Delsarte–Yudin bounds for 31 particles on the sphere S² with the attractive–repulsive power law r³ − 5r

N = 31 classical particles lie on the unit sphere in ℝ³, and r is the chord between two. The energy E sums r³ − 5r over all 465 pairs, and E₀ is its minimum. Particles may coincide.

Bounds are rounded outwards (lower ones down, upper ones up). Gaps and the slack on the trial come from the printed bounds.

Write r³ − 5r as f(t), with t = x·y = 1 − r²/2. The zonal polynomials of S² are P₁ = t, P₂ = (3t² − 1)/2, P₃ = (5t³ − 3t)/2, P₄ = (35t⁴ − 30t² + 3)/8, P₅ = (63t⁵ − 70t³ + 15t)/8, … By the addition theorem, each structure factor S_k = 1 + (2/31) Σ_pairs P_k(t) is a sum of squares. For h = Σ c_k P_k,
E = 480.5 c₀ − 15.5 h(1) + Σ_pairs (f − h) + 15.5 Σ_(k≥1) c_k S_k,
so E₀ ≥ 480.5 c₀ − 15.5 h(1) if h ≤ f and c₁, c₂, … ≥ 0. Numerically f = −3.47 − 0.114 P₁ + 1.71 P₂ + 0.541 P₃ + 0.289 P₄ + 0.183 P₅ + 0.127 P₆ + … The negative P₁ term rules out h = f.

Linear programs find h, and interval arithmetic proves h ≤ f. The dual optimum (uncertified) gives a particle w partners at each contact point t, and its first negative S_k shows the least degree worth trying next.
degree | t (w) with w ≥ 0.01 | f(t) | lower bound | next S_k ≤ −0.002 (k ≤ 30) | seconds
1 | 0.167 (30) | −4.303 | −2002 | S₂ = −13 | 0.01
2 | 0.558 (30) | −3.87 | −1800 | S₃ = −11 | 0.05
3 | −0.252 (10.9), 0.673 (19.1) | −3.95, −3.515 | −1707.8 | S₄ = −5.4 | 0.05
4 | −0.017 (13.3), 0.747 (16.7) | −4.23, −3.197 | −1699.5 | S₅ = −6.4 | 0.05
5 | −0.465 (4.6), 0.224 (13.5), 0.804 (11.8) | −3.543, −4.295, −2.885 | −1684.6 | S₆ = −2.6 | 0.03
7 | −0.267 (7.4), 0.42 (14.2), 0.865 (8.4) | −3.926, −4.136, −2.458 | −1679.8 | S₈ = −6.7 | 0.05
9 | −0.414 (4.3), 0.102 (8.4), 0.562 (10.8), 0.886 (6.5) | −3.653, −4.294, −3.86, −2.279 | −1678.37 | S₁₀ = −3.7 | 0.05
12 | −0.573 (1.8), −0.275 (3.4), 0.045 (5.1), 0.381 (7.5), 0.679 (7.2), 0.899 (5.1) | −3.288, −3.912, −4.27, −4.186, −3.492, −2.156 | −1677.71 | S₁₈ = −0.98 | 0.06
30 | −0.585 (1.5), …, 0.418 (3.9), 0.638 (4.7), 0.731 (3), 0.901 (4.9) | −3.258, …, −4.139, −3.638, −3.273, −2.137 | −1677.68 | – | 0.1

The best of 300 descents has, numerically, the point group Cs and 18 kinds of site, with t from −0.931 to 0.935. Its S_k start 8.1, 0.041, 0.16, 0.028, 0.051, 0.045. Its verified energy gives −1677.68 ≤ E₀ ≤ −1668.72. Random positions average −1612.00, so the correlation energy (the amount that the upper bound saves) is 56.72. Relative to the correlation energy, the gap is 588% at degree 1, 231% at 2, 69% at 3, 54% at 4, 28% at 5, 20% at 7, 17% at 9, 16% at 12 and 16% at 30.

A short certificate is exactly
h = −3.5206 + 1.509 P₂ + 0.7 P₃ + 0.082 P₄ + 0.267 P₅ + 0.093 P₇ + 0.003 P₈ + 0.022 P₉,
with h ≤ f proved on 19 subintervals. It has h(1) = −0.8446 against f(1) = 0, so E₀ ≥ −1678.56. Its slack on the trial is 9.84. From unrounded values, the S_k supply 30.5% of that, including S₂ (9.8%), S₃ (17.5%) and S₅ (2.1%). The table shares out the rest, assigning the trial's pairs to the nearest local minimum of f − h.
t | P₂, P₃, P₄, P₅, P₇, P₈, P₉ | f | h | pairs | share of slack
−0.414 | −0.243, 0.444, −0.139, −0.251, −0.02, −0.252, 0.216 | −3.6526 | −3.6530 | 117 | 64.1%
0.109 | −0.482, −0.16, 0.331, 0.193, −0.214, 0.164, 0.224 | −4.2958 | −4.2961 | 127 | 1.3%
0.568 | −0.016, −0.394, −0.379, −0.073, 0.316, 0.126, −0.145 | −3.8445 | −3.8446 | 131 | 1.3%
0.885 | 0.675, 0.405, 0.122, −0.13, −0.403, −0.394, −0.301 | −2.2876 | −2.2886 | 90 | 2.8%

The same h gives E₀ ≥ −1.7603N² + 0.4223N for every N.
N | lower | upper
29 | −1468.17 | −1459.56
30 | −1571.61 | −1562.39
31 | −1678.56 | −1668.72
32 | −1789.1 | −1778.5
33 | −1903.1 | −1891.8